How much charge puts FeH²⁶⁺'s 1sσ level at −312.5?

An electron in ℝ³ has H = −½Δ − λ(26/r_A + 1/r_B) in atomic units, with A and B fixed 0.2 apart. 1sσ is the lowest level with axial angular momentum 0. We enclose the coupling λ at which its energy is −312.5.

Bounds are rounded outwards (lower ones down, upper ones up), and the denominator ⟨P·WP⟩ is rounded down. Gaps come from the printed bounds.

Put ξ = (r_A+r_B)/0.2, η = (r_B−r_A)/0.2 and ψ = e^(−2.5ξ)P(ξ,η). Times 2r_Ar_B, the equation becomes LP = λWP, with W = 5.4ξ + 5η ≥ 0.4 and
LP = −(ξ²−1)(P_ξξ − 5P_ξ) − 2ξ(P_ξ − 2.5P) − (1−η²)(P_ηη − 6.25P) + 2ηP_η.
L is symmetric for the weight e^(−5ξ), under which ξ and η are independent, with ⟨ξ⟩ = 6/5, ⟨ξ²⟩ = 37/25, ⟨η²⟩ = 1/3, ⟨η⁴⟩ = 1/5, ⟨η⁶⟩ = 1/7, ⟨η⁸⟩ = 1/9, ⟨η¹⁰⟩ = 1/11 and ⟨η¹²⟩ = 1/13.

λ is the lowest eigenvalue of this problem, and Temple's bound needs a floor ρ under the second. The values of 1/λ are the eigenvalues of the attraction relative to −½Δ + 312.5. For one charge Z they are (1/25)Z times 1 (once), 1/2, 1/3, …, from hydrogen's levels at m = 0. By Weyl's inequality, the sum's second is at most A's second plus B's first. So 1/λ₂ ≤ (26/25)(1/2) + (1/25)(1), and ρ = 25/14 will do. Adding the two top ones already gives λ ≥ 25/27.

L acts as
L(1) = 6.25 + 5ξ − 6.25η²,
L(η) = 8.25η + 5ξη − 6.25η³,
L(η²) = −2 + 12.25η² + 5ξη² − 6.25η⁴,
L(η³) = −6η + 18.25η³ + 5ξη³ − 6.25η⁵,
L(η⁴) = −12η² + 26.25η⁴ + 5ξη⁴ − 6.25η⁶,
so P = 1 + 3η + 4η² + 3η³ + η⁴ has LP = −1.75 + 5ξ + 6.75η + 15ξη + 30.75η² + 20ξη² + 36η³ + 15ξη³ + 1.25η⁴ + 5ξη⁴ − 18.75η⁵ − 6.25η⁶ and WP = 5.4ξ + 5η + 16.2ξη + 15η² + 21.6ξη² + 20η³ + 16.2ξη³ + 15η⁴ + 5.4ξη⁴ + 5η⁵.
Then ⟨P·LP⟩/⟨P·WP⟩ ≈ 163.655/171.075, the mean, is between 0.9566 and 0.9567, so λ ≤ 0.9567. The residual f = LP − 0.96WP is
−1.75 − 0.184ξ + 1.95η − 0.552ξη + 16.35η² − 0.736ξη² + 16.8η³ − 0.552ξη³ − 13.15η⁴ − 0.184ξη⁴ − 23.55η⁵ − 6.25η⁶.
Averaged over η, f² is about 6.875 − 1.121ξ + 0.5555ξ², and its exact coefficients give ⟨f²⟩ ≤ 6.36. The variance is at most ⟨f²/W⟩/⟨P·WP⟩, and W ≥ 0.4 puts that under 6.36/(0.4×171.075) ≤ 0.0930. Temple's bound, mean − variance/(ρ − mean), is λ ≥ 0.9566 − 0.0930/(25/14 − 0.9567) ≥ 0.844, still short of 25/27.

Goerisch's device recovers what W ≥ 0.4 wastes: for any polynomial w, ⟨f²/W⟩ ≤ 2⟨fw⟩ − ⟨Ww²⟩ + ⟨(f−Ww)²⟩/0.4. From 15.9 at w = 0, the best w of degrees (0,1) in ξ and η gives 15.5 (λ ≥ 0.8473), (1,2) gives 12.2 (λ ≥ 0.8705), (1,4) gives 1.06 (λ ≥ 0.9491), (2,6) gives 0.732 (λ ≥ 0.9514) and (4,8) gives 0.728 (λ ≥ 0.9514).

At w = 0, dropping any term but the 1 from 1 + 3η + 4η² + 3η³ + η⁴ leaves only λ ≤ 1.08 without 3η, only λ ≤ 1.13 without 4η², only λ ≤ 1.02 without 3η³ and [0.626, 0.964] without η⁴.

Lehmann's method maximizes Temple's bound over all P of given degrees in ξ and η, still with ρ = 25/14. The small w has the same degrees as P, and the large w, which the gap refers to, one more in ξ and two more in η. Each row raises whichever degree turns out to help more.
degrees | λ ≥ (small w) | λ ≥ (large w) | λ ≤ | gap/λ | time
(0,0) | none | none | 1.569 | – | 1 ms
(0,1) | none | 0.832 | 1.103 | 28% | 2 ms
(0,2) | 0.816 | 0.936 | 0.984 | 5.0% | 3 ms
(0,3) | 0.9302 | 0.9497 | 0.9580 | 0.87% | 5 ms
(0,4) | 0.9495 | 0.9531 | 0.9545 | 0.15% | 6 ms
(0,5) | 0.95340 | 0.95403 | 0.95420 | 0.018% | 8 ms
(0,6) | 0.953878 | 0.954149 | 0.954175 | 0.0027% | 10 ms
(1,6) | 0.9541393 | 0.9541585 | 0.9541675 | 0.00094% | 30 ms
(1,7) | 0.95415920 | 0.95416586 | 0.95416674 | 9.2×10⁻⁵% | 40 ms

By scaling, charges 26 and 1 at the distance 0.2λ have the energy (−312.5)/λ². By the virial theorem, distance times energy falls as they part, so FeH²⁶⁺ at 0.2 has 1sσ below (−312.5)/0.954167 ≤ −327.5.